Two protons and two neutrons in the 0g9/2 shell with a Gaussian force: bounds on the lowest I = 2, T = 0 level

Two protons and two neutrons occupy one j = 9/2 orbit, a finite basis of 20 states, as in the simplest model of ⁸⁴Mo on a ⁸⁰Zr core. In MeV,
H = −2 n₀ − 0.98 n₁ − 1.36 n₂ − 1.42 n₃ − 0.5 n₄ − 1.84 n₅ + 0.24 n₆ − 2.48 n₇ + 1.17 n₈ − 4.99 n₉,
where n_J counts the pairs of angular momentum J = 0, …, 9 (isospin 1 for even J, 0 for odd). The pair energies come, scaled and rounded, from an attraction ∝ exp(−r²/μ²) in even partial waves, and a repulsion half as strong in odd ones, with μ = 2 in units of the oscillator length. Bound E, the lowest of the six levels with total spin I = 2 and isospin T = 0.

Bounds are rounded outwards (lower ones down, upper ones up), and the certificate's collected terms down. Gaps and percentages come from the printed numbers.

⟨H⟩ depends only on the mean n_J ≥ 0, so minimizing it under any conditions that every state obeys bounds E from below. There are 4·3/2 = 6 pairs, so E ≥ 6·(−4.99) = −29.94. Written as a sum over pairs, T² fixes Y = n₀ + n₂ + n₄ + n₆ + n₈ at T(T + 1)/2 + 3·4·2/8 = 3. Likewise I² fixes X = 2 n₁ + 6 n₂ + 12 n₃ + 20 n₄ + 30 n₅ + 42 n₆ + 56 n₇ + 72 n₈ + 90 n₉ at I(I + 1) + 4·2·j(j + 1) = 6 + 198 = 204. These sum rules give −17.97, at n₀ = 3, n₁ = 3/4 and n₉ = 9/4.

The square of the rank-k multipole operator (k = 2, …, 9) can't be negative. Recoupled into pairs, it is G_k = 4 + 2 Σ R_k(J) n_J ≥ 0, with R_k(J) = −10(−1)^J{9/2 9/2 J; 9/2 9/2 k} (a 6j symbol). The isovector one (k ≥ 1) is G′_k = 12 + 2 (Σ_(J even) − 3 Σ_(J odd)) R_k(J) n_J ≥ 0. The SO(5) quasi-spin Casimir gives n₀ = [(4 − v)(22 − v)/4 + t(t + 1)]/10 at seniority v and reduced isospin t. State counting allows (v, t) = (2, 1) and (4, 0), with n₀ = 6/5 and 0, so n₀ ≤ 6/5.

Of these 18 inequalities the minimum violates six. Each step imposes the violated one that raises the bound most. Only the closest runners-up are named.
1. Imposing n₀ ≤ 6/5 gives E ≥ −16.32, at n₀ = 6/5, n₁ = 48/55, n₂ = 9/5 and n₉ = 117/55. In its place, G₉ (which was −0.77) would give −17.28, G₇ (which was −1.8) would give −17.42 and G′₁ (which was −0.73) would give −17.56.
Now all 18 hold. For a certificate, subtract the conditions with rounded multipliers, collect terms, and give all 6 pairs the lowest coefficient:
H ≥ H − 0.913 (6/5 − n₀) + 0.198 (Y − 3) + 0.0456 (X − 204)
≥ −10.992 − 0.889 n₀ − 0.889 n₁ − 0.889 n₂ − 0.873 n₃ + 0.610 n₄ − 0.472 n₅ + 2.353 n₆ + 0.073 n₇ + 4.651 n₈ − 0.886 n₉
≥ −10.992 − 6·0.889 ≥ −16.33. The unrounded certificate, which isn't printed, proves the stronger −16.32.
Leaving out one group at a time, the linear program falls to −16.97 without seniority, and can spare the G′_k, the even-rank G_k or the odd-rank G_k.

Trial states in this sector bound E from above. One of greatest G₂, with n_J ≈ 0.87, 0.65, 1.77, 0.32, 0.34, 0.03, 0.01, 0.002, 0.0002, 2.00, gives E ≤ −15.44. The best I = 2, T = 0 vector in 136 determinants (30 ms), with n_J ≈ 0.93, 0.58, 1.76, 0.38, 0.29, 0.05, 0.01, 0.004, 0.01, 1.99, gives E ≤ −15.50. The best vector's excess of 0.83 MeV over −16.33 comes from the certificate's terms (multiplier times value in the unrounded state), led by 1.499·0.292 for n₄ (53%), 0.913·0.275 for (6/5 − n₀) (30%), 5.54·0.0100 for n₈ (7%), 3.242·0.0102 for n₆ (4%) and 0.417·0.0540 for n₅ (3%).

For O of the form a†a†a† (T1) or a†a†a (T2), the three-body terms of O†O + OO† ≥ 0 cancel, which leaves 49 matrix conditions on the n_J, of size ≤ 10. Step 1 violates seven, above all T2 at rank 11/2 and isospin 1/2. That one implies −22 n₀ + 105 n₁ − 13 n₂ + 154 n₃ + 15 n₄ + 78 n₅ + 26 n₆ + 44 n₇ + 38 n₈ − 29 n₉ ≥ 0, where step 1 has −20, and this cut alone gives −16.32. With all 49, a minimum (uncertified) has n_J ≈ 1.20, 0.46, 1.74, 0.45, 0.00, 0.05, 0.00, 0.06, 0.06, 1.97.
conditions | E ≥ | gap | time
sum rules | −17.97 | 35% | <1 ms
linear program | −16.32 | 11% | 2 ms
+ T1 | −16.32 | 11% | 30 ms
+ T2 | −15.88 | 5.3% | 90 ms
Gaps to the upper bound are shares of the 7.14 MeV of binding below −8.36, the mean energy of all T = 0 states. So −15.88 ≤ E ≤ −15.50 MeV, with the lower bound from the T2 row, whose own certificate isn't printed.

For 4 nucleons and I = 2, each isospin has its own value of Y, and so its own two lower bounds and upper bound:
T | levels | linear program | + T1, T2 | E ≤
0 | 6 | −16.32 | −15.88 | −15.50
1 | 4 | −13.26 | −11.83 | −8.71
2 | 2 | −1.67 | −1.54 | −1.37
This proves that T = 0 lies lowest, by at least 3.67 MeV.